Certifying the spin gap of a C₁₂H₁₂ dianion with one pentagon in the extended Hubbard model

The neutral parent is C₁₂H₁₂, with the SMILES [CH2]C(=C)C1=CC(=C)C(C([CH2])=C)=C1. Its 12 carbons, numbered in that order, have one π orbital each, and the 12 bonds are 1–2–3, 4–5–6–7, 8–9–10, 2–4, 4–12, 6–8, 8–12 and 9–11. The Hamiltonian is H = −t Σ hᵢⱼ + U Σ nᵢ↑nᵢ↓ + V Σ (nᵢ − 1)(nⱼ − 1), where hᵢⱼ = Σσ (c†ᵢσ cⱼσ + h.c.) hops along a bond. Here t = 1, U = 3 and V = 1 on the bonds, so energies are in units of t.

For 14 π electrons in this finite lattice model, E(S) is the lowest energy with total spin S. Which spin lies lowest, and by how much?

Bounds are rounded outwards (lower ones down, upper ones up). Gaps and ratios come from the rounded numbers.

The Hückel levels are −2.372, −1.812, −1.414, −0.859, −0.487, 0 (twice), 0.232, 1.081, 1.414, 2.071 and 2.146, so 14 free electrons close a shell below a gap of 0.232. The table has the first four of the six possible spins.

S | multiplets | free electrons | E(S) ≤ (Lanczos vector)
0 | 169,884 | −13.89 | −4.6469
1 | 283,140 | −13.66 | −4.6858
2 | 141,570 | −12.58 | −4.0151
3 | 30,030 | −10.67 | −2.6891

The trial states suggest Δ = E(0) − E(1) ≈ 0.0389, but a positive lower bound on Δ needs a lower bound on E(0) above −4.6858. We minimize ⟨H⟩ over moments for which ⟨A†B⟩ is a positive semidefinite matrix, and verify the dual solution in interval arithmetic. The sector enters as ⟨A†Z⟩ = 0 for Z = Σnᵢ − 14 and the total Sᶻ − S and S⁺, which annihilate a multiplet's top state. Moments are averaged over the four permutations of the atoms that preserve H. Rung 0 draws A and B from 1, cᵢσ, nᵢ, nᵢ↑nᵢ↓, cᵢ↑cᵢ↓ and the spins Sᵢ, and each later rung adds a family, all together with adjoints, spin-rotated images and i ↔ j.

rung | added | moments | seconds | E(0) ≥ | E(1) ≥ | Δ ≥ | Δ ≤
0 | – | 347 and 635 | 0.8 | −8.7091 | −8.6987 | −4.0233 | 4.0518
1 | nᵢ↓cᵢ↑ on the 12 atoms | 486 and 913 | 1.3 | −7.6253 | −7.3809 | −2.9395 | 2.7340
2 | c†ᵢσ cⱼσ′ and cᵢσ cⱼσ′ on the 12 bonds | 1051 and 2425 | 14 | −5.8465 | −5.6169 | −1.1607 | 0.9700
3 | Sᶻᵢcⱼ↑ + S⁻ᵢcⱼ↓ on the 12 bonds | 1509 and 3341 | 25 | −5.5474 | −5.4244 | −0.8616 | 0.7775

No rung proves Δ > 0: the last leaves 0.9005 between the bounds on E(0), which is 23 times the expected gap. The differences of each rung's two lower bounds, −0.2444, −0.2296 and −0.1230 from rung 1 on, are only estimates, and rungs 1, 2 and 3 have the sign opposite to the trial states'.

Fixing Sᶻ = 0 alone could never prove this order, since the triplet has such a component too. At rung 1 the bound with no condition on the spin is −7.6253, against −7.6253 for S = 0.

Some uncertified moments at rung 3, beside the symmetry-averaged trial states', are:

moment | S = 0, optimum | S = 0, trial | S = 1, optimum | S = 1, trial
⟨Sᶻ₁⟩ | 0.000 | 0.000 | 0.136 | 0.002
⟨Sᶻ₂⟩ | 0.000 | 0.000 | −0.003 | 0.0003
⟨Sᶻ₄⟩ | 0.000 | 0.000 | 0.021 | 0.008
⟨Sᶻ₅⟩ | 0.000 | 0.000 | 0.063 | 0.069
⟨Sᶻ₆⟩ | 0.000 | 0.000 | −0.007 | −0.036
⟨Sᶻ₇⟩ | 0.000 | 0.000 | 0.262 | 0.330
⟨Sᶻ₈⟩ | 0.000 | 0.000 | 0.036 | 0.054
⟨Sᶻ₉⟩ | 0.000 | 0.000 | −0.005 | −0.077
⟨h₁₂⟩ | 1.194 | 1.192 | 1.177 | 1.271
⟨h₂₄⟩ | 0.744 | 0.680 | 0.765 | 0.634
⟨h₄₅⟩ | 1.187 | 1.171 | 1.183 | 1.200
⟨h₄,₁₂⟩ | 1.104 | 1.121 | 1.090 | 1.148
⟨h₅₆⟩ | 1.055 | 1.092 | 1.060 | 1.073
⟨h₆₇⟩ | 1.134 | 1.004 | 1.108 | 1.082
⟨h₆₈⟩ | 0.945 | 0.983 | 0.947 | 0.935
⟨h₈₉⟩ | 0.781 | 0.644 | 0.801 | 0.762
electrons per orbital at −0.487 | 1.910 | 1.922 | 1.928 | 1.919
electrons per orbital at 0.000 | 1.441 | 1.467 | 1.402 | 1.462
electrons per orbital at 0.232 | 0.983 | 1.015 | 1.041 | 1.008
electrons per orbital at 1.081 | 0.124 | 0.115 | 0.171 | 0.118

For other values of V the first rungs give these lower bounds on Δ.

V | E(1) ≤ | E(0) ≤ | difference | rung 1 | rung 2
0 | −3.405 | −3.379 | 0.026 | −1.103 | −0.892
0.375 | −3.795 | −3.764 | 0.031 | −1.718 | −0.981
0.75 | −4.286 | −4.249 | 0.037 | −2.425 | −1.088
1.5 | −5.735 | −5.710 | 0.025 | −4.062 | −1.327
3 | −13.401 | −14.241 | −0.840 | −6.162 | −2.180